Order of two Bloch levels at A in a tetragonal lattice with space group P4/mmm

A particle in the infinite continuum has H = −∇² + V, with

V = 0.2 C₁ + 0.2 C₂
C₁ = cos x + cos y
C₂ = cos x cos z + cos y cos z

The coordinates are the phases bᵢ·r of the cell's reciprocal basis, so ∇² = ∂x² + ∂y² + 0.25∂z², with energies in units of ħ²b₁²/2m. Reciprocal vectors G = (h, j, l) have integer entries, and |G|² = h² + j² + 0.25l².

At Bloch vector k = (1/2, 1/2, 1/2), sector A is even under (x, y, z) → (−x, y, z), (y, x, z) and (x, y, −z). Sector B is even under (y, x, z), and odd under (−y, −x, z) and (−y, −x, −z). Bound their lowest levels, E_A and E_B, and Δ = E_B − E_A.

Bounds are rounded outwards (lower ones down, upper ones up). Percentages and bounds on Δ come from the printed numbers.

Term by term, V ≥ v = −(0.2×2 + 0.2×2) = −0.8.

Sector A has symmetrized waves of kinetic energy 0.5625, 1.0625, 2.0625, …, of which eight are needed.

function | kinetic energy t | mean square
f₁ = cos(x/2) cos(y/2) cos(z/2) | 0.5625 | 1/8
f₂ = cos(x/2) cos(y/2) cos(3z/2) | 1.0625 | 1/8
f₃ = cos(3x/2) cos(y/2) cos(z/2) + cos(x/2) cos(3y/2) cos(z/2) | 2.5625 | 1/4
f₄ = cos(3x/2) cos(y/2) cos(3z/2) + cos(x/2) cos(3y/2) cos(3z/2) | 3.0625 | 1/4
f₅ = cos(3x/2) cos(3y/2) cos(z/2) | 4.5625 | 1/8
f₆ = cos(3x/2) cos(3y/2) cos(3z/2) | 5.0625 | 1/8
f₇ = cos(5x/2) cos(y/2) cos(z/2) + cos(x/2) cos(5y/2) cos(z/2) | 6.5625 | 1/4
f₈ = cos(5x/2) cos(y/2) cos(3z/2) + cos(x/2) cos(5y/2) cos(3z/2) | 7.0625 | 1/4

C₁f₁ = f₁ + (1/2) f₃
C₂f₁ = (1/2) f₁ + (1/2) f₂ + (1/4) f₃ + (1/4) f₄
Vf₁ = 0.3 f₁ + 0.1 f₂ + 0.15 f₃ + 0.05 f₄
C₁f₃ = f₁ + (1/2) f₃ + f₅ + (1/2) f₇
C₂f₃ = (1/2) f₁ + (1/2) f₂ + (1/4) f₃ + (1/4) f₄ + (1/2) f₅ + (1/2) f₆ + (1/4) f₇ + (1/4) f₈
Vf₃ = 0.3 f₁ + 0.1 f₂ + 0.15 f₃ + 0.05 f₄ + 0.3 f₅ + 0.1 f₆ + 0.15 f₇ + 0.05 f₈

So f₁ has energy θ = 0.5625 + 0.3 = 0.8625, and squared couplings (after normalization) w₂ = 0.1² = 0.01, w₃ = 0.15²×2 = 0.045 and w₄ = 0.05²×2 = 0.005. Orthogonal to f₁ and f₃, H ≥ t + v ≥ 1.0625 − 0.8 = 0.2625. So E = 0.245 is a lower bound if the Schur complement of H − E on f₁ and f₃ is nonnegative. Each other function lowers that by at most the product of its couplings over t + v − E, which leaves 1/8 × [[a, b], [b, c]], with
a = 0.6175 − 0.01/0.0175 − 0.005/2.0175 ≥ 0.0435
c = 4.935 − 0.01/0.0175 − 0.005/2.0175 − 0.09/3.5175 − 0.01/4.0175 − 0.045/5.5175 − 0.005/6.0175 ≥ 4.324
|b| = |0.3 − 0.01/0.0175 − 0.005/2.0175| ≤ 0.274
As a > 0 and ac ≥ b², E_A ≥ 0.245. From above, f₁ + u f₃ has energy (0.8625 + 0.6 u + 5.425 u²)/(1 + 2 u²), and u = −0.08 gives E_A ≤ 0.839.

Sector B starts at t = 0.5625, 1.0625, 2.0625, …, of which ten are needed.

function | t | mean square
g₁ = sin(x/2 + y/2) cos(z/2) | 0.5625 | 1/4
g₂ = sin(x/2 + y/2) cos(3z/2) | 1.0625 | 1/4
g₃ = sin(3x/2 + y/2) cos(z/2) + sin(x/2 + 3y/2) cos(z/2) | 2.5625 | 1/2
g₄ = sin(3x/2 − y/2) cos(z/2) − sin(x/2 − 3y/2) cos(z/2) | 2.5625 | 1/2
g₅ = sin(3x/2 + y/2) cos(3z/2) + sin(x/2 + 3y/2) cos(3z/2) | 3.0625 | 1/2
g₆ = sin(3x/2 − y/2) cos(3z/2) − sin(x/2 − 3y/2) cos(3z/2) | 3.0625 | 1/2
g₇ = sin(3x/2 + 3y/2) cos(z/2) | 4.5625 | 1/4
g₈ = sin(3x/2 + 3y/2) cos(3z/2) | 5.0625 | 1/4
g₉ = sin(5x/2 + y/2) cos(z/2) + sin(x/2 + 5y/2) cos(z/2) | 6.5625 | 1/2
g₁₀ = sin(5x/2 + y/2) cos(3z/2) + sin(x/2 + 5y/2) cos(3z/2) | 7.0625 | 1/2

C₁g₁ = (1/2) g₃
C₂g₁ = (1/4) g₃ + (1/4) g₅
Vg₁ = 0.15 g₃ + 0.05 g₅
C₁g₃ = g₁ + (1/2) g₄ + g₇ + (1/2) g₉
C₂g₃ = (1/2) g₁ + (1/2) g₂ + (1/4) g₄ + (1/4) g₆ + (1/2) g₇ + (1/2) g₈ + (1/4) g₉ + (1/4) g₁₀
Vg₃ = 0.3 g₁ + 0.1 g₂ + 0.15 g₄ + 0.05 g₆ + 0.3 g₇ + 0.1 g₈ + 0.15 g₉ + 0.05 g₁₀

Here θ = 0.5625, and w₃ = 0.15²×2 = 0.045 and w₅ = 0.05²×2 = 0.005. Keeping g₁ and g₃, with E = 0.26 below 1.0625 − 0.8:
a = 0.3025 − 0.005/2.0025 ≥ 0.3
c = 4.605 − 0.01/0.0025 − 0.045/1.5025 − 0.005/2.0025 − 0.09/3.5025 − 0.01/4.0025 − 0.045/5.5025 − 0.005/6.0025 ≥ 0.5353
b = 0.3
As a > 0 and ac ≥ b², E_B ≥ 0.26. From above, g₁ + u g₃ has energy (0.5625 + 0.6 u + 5.125 u²)/(1 + 2 u²), and u = −0.074 gives E_B ≤ 0.541.

So far −0.579 ≤ Δ ≤ 0.296, which leaves the order open. Now let P project on a sector's n functions of least kinetic energy, listed above or not. Ritz's upper bound ignores the rest. Schur's lower bound keeps the couplings to them, but lowers V to −0.8 among them. Aronszajn's lowers W = V + 0.8 ≥ 0 to WP(PWP)⁻¹PW, and also bounds the second level, which Temple's inequality needs.

sector | n | Ritz (upper) | Schur | Aronszajn | Temple | (upper − best lower)/splitting | time
A | 1 | 0.87 | 0.24 | 0.25 | no bound | 221% | 4 ms
A | 3 | 0.839 | 0.798 | 0.800 | 0.743 | 14% | 4 ms
A | 7 | 0.81859 | 0.81832 | 0.81833 | 0.81655 | 0.093% | 4 ms
A | 16 | 0.81837591 | 0.81837519 | 0.81837521 | 0.81836430 | 0.00025% | 5 ms
B | 1 | 0.57 | 0.26 | 0.26 | no bound | 110% | 3 ms
B | 3 | 0.563 | 0.522 | 0.524 | 0.457 | 14% | 4 ms
B | 7 | 0.53787 | 0.53756 | 0.53757 | 0.53567 | 0.11% | 5 ms
B | 16 | 0.537681 | 0.537608 | 0.537609 | 0.536932 | 0.026% | 5 ms
B | 37 | 0.53761742 | 0.53761738 | 0.53761738 | 0.53761671 | 1.4×10⁻⁵% | 7 ms

Hence −0.28075853 ≤ Δ ≤ −0.28075779, and B is lower. Among all the levels at this k (uncertified), E_A is band 8 and E_B is shared by bands 3 and 4.

First-order perturbation theory gives Δ = −0.3. Second order gives 0.8625 − 0.01/0.5 − 0.045/2 − 0.005/2.5 ≈ 0.81800 for A, which is provably too low, by about 0.13% of |Δ|. For B it gives 0.5625 − 0.045/2 − 0.005/2.5 ≈ 0.53800, which is provably too high, by about 0.14% of |Δ|.

Against E_B ≈ 0.5376174, at n = 7 the Ritz value, 0.5378635, is 0.0002461 too high and the Schur bound, 0.5375645, is 0.0000529 too low. The omitted part of the state has mean kinetic energy 5.0 and mean potential −0.04 (uncertified), where the bound assumes −0.8. Giving every omitted function the least of their kinetic energies, 3.5625, makes the Schur bound 0.5373507, which multiplies its error by 5.0.